The Ising ferromagnet in a field on the Lieb lattice, from its Lee–Yang zeros

The infinite Lieb lattice has sites A, B and C in each cell (r₁,r₂). The bonds are A–B, A–B(−1,0), A–C, A–C(0,−1) and their translates, where a bare letter means cell 0. Relative to all spins up, each bond of unlike spins has weight u = e^(−2βJ) = 1/4, and each down spin z = e^(−2βh) = 2/3. Bound p = lim (ln Z)/N per site.

Bounds are rounded outwards (lower ones down, upper ones up), and the table's gaps come from the printed numbers.

By Lee and Yang all zeros lie at z = e^(iθ), so p is the mean of g(x) = ½ ln(1/9 + (2/3)x) over x = 2 − 2cos θ in [0, 4], and g's derivatives alternate in sign. The cluster expansion p = Σ bₖzᵏ gives cₖ = ⟨cos kθ⟩ = −k bₖ, and then ⟨x⟩ = 2 − 2c₁, ⟨x²⟩ = 6 − 8c₁ + 2c₂, and so on.

A cell has two sites of coordination 2 and one site of coordination 4, four bonds, no triangles and no four-rings. Expanding the density of down spins on Weitz's tree of self-avoiding walks gives, per cell of three sites:
3b₁ = 2u² + u⁴, so c₁ = −11/256
3b₂ = 3u⁴ − 4u⁶ − (1/2)u⁸, so c₂ ≈ −0.007156
3b₃ = 6u⁴ − (40/3)u⁶ + 2u⁸ + 6u¹⁰ + (1/3)u¹², so c₃ ≈ −0.02022
3b₄ = 4u⁴ − 12u⁶ − (29/2)u⁸ + 52u¹⁰ − 22u¹² − 8u¹⁴ − (1/4)u¹⁶, so c₄ ≈ −0.01670
3b₅ = u⁴ + 14u⁶ − 118u⁸ + (1312/5)u¹⁰ − 163u¹² − 70u¹⁴ + 64u¹⁶ + 10u¹⁸ + (1/5)u²⁰, so c₅ ≈ −0.009607
3b₆ = 36u⁶ − 267u⁸ + 612u¹⁰ − 244u¹² − 820u¹⁴ + 903u¹⁶ − (220/3)u¹⁸ − 135u²⁰ − 12u²² − (1/6)u²⁴, so c₆ ≈ −0.01056
The next cₖ are about −0.00966, −0.00693, −0.00703, −0.00684, −0.00623, −0.00614, −0.00575, −0.00529.

For k = 0, 1, …, the moments mₖ = ⟨xᵏ⟩ begin 1, 267/128, 207403/32768, then about 21.2436, 74.7018, 269.834. The means of (4 − x)xᵏ begin 245/128, 66005/32768, then about 4.07413, 10.2726, 28.9731. These means, and the rules and series below, use the unrounded cₖ.

A Gauss, Radau or Lobatto rule replaces the spectrum by a few weighted nodes with the same moments up to order K, fixing none, one or both ends of x's range as nodes. The others are the roots of a polynomial that is orthogonal under the weight which vanishes at those ends. The rule integrates a Hermite interpolant of g, whose remainder has one sign, so rules with a node at 0 give lower bounds and the others upper bounds.
K = 1: Lobatto gives (245/512) g(0) + (267/512) g(4) ≈ −0.526 + 0.266, so p ≥ −0.260.
   Gauss gives g(267/128), so p ≤ 0.204.
K = 2: Radau gives 0.3126 g(0) + 0.6874 g(3.034) ≈ −0.3434 + 0.2605, so p ≥ −0.083.
   Radau gives 0.6494 g(1.052) + 0.3506 g(4) ≈ −0.067 + 0.179, so p ≤ 0.112.
K = 3: Lobatto gives 0.22954 g(0) + 0.50364 g(2.023) + 0.26682 g(4) ≈ −0.252 + 0.095 + 0.136, so p ≥ −0.021.
   Gauss, from the roots of 1327616x² − 5396098x + 2852861, gives 0.4809 g(0.6247) + 0.5191 g(3.440) ≈ −0.154 + 0.228, so p ≤ 0.074.
K = 4: Radau, from the roots of x² − 5.025x + 5.064, gives 0.1799 g(0) + 0.3987 g(1.395) + 0.4214 g(3.630) ≈ −0.198 + 0.008 + 0.196, so p ≥ 0.006.
   Radau, from the roots of x² − 3.0625x + 1.0944, gives 0.3811 g(0.4131) + 0.4051 g(2.649) + 0.2138 g(4) ≈ −0.181 + 0.128 + 0.109, so p ≤ 0.056.

Gaps are relative to the last row's midpoint, p ≈ 0.0336, and some odd K are skipped.
K | p ≥ | p ≤ | gap/p
5 | 0.018 | 0.047 | 86%
6 | 0.025 | 0.041 | 48%
7 | 0.0288 | 0.0379 | 27%
8 | 0.0308 | 0.0362 | 16%
10 | 0.0326 | 0.0346 | 6.0%
12 | 0.03325 | 0.03398 | 2.2%
14 | 0.03348 | 0.03377 | 0.86%
These rules and 14 exact moments took 0.2 s. Up to K = 3 the lower rules don't beat the trivial p ≥ 0. The cluster expansion begins with about 0.02865 + 0.001590 + 0.001997 + 0.0008245 ≈ 0.03306. Over a range of z, until the bounds grow wide, K = 8 gives:
z | p ≥ | p ≤
1/10 | 0.004339 | 0.004340
1/4 | 0.011089 | 0.011091
1/2 | 0.02337 | 0.02379
2/3 | 0.0308 | 0.0362

The magnetization is M = ⟨(5/9)/(1/9 + (2/3)x)⟩. That function's derivatives have the opposite signs, so the K = 14 rules swap sides and give 0.9067 ≤ M ≤ 0.9150. Using only |cₖ| ≤ 1 beyond order 14 would leave a gap of 0.00082 in p, 2.8 times the one in the row K = 14.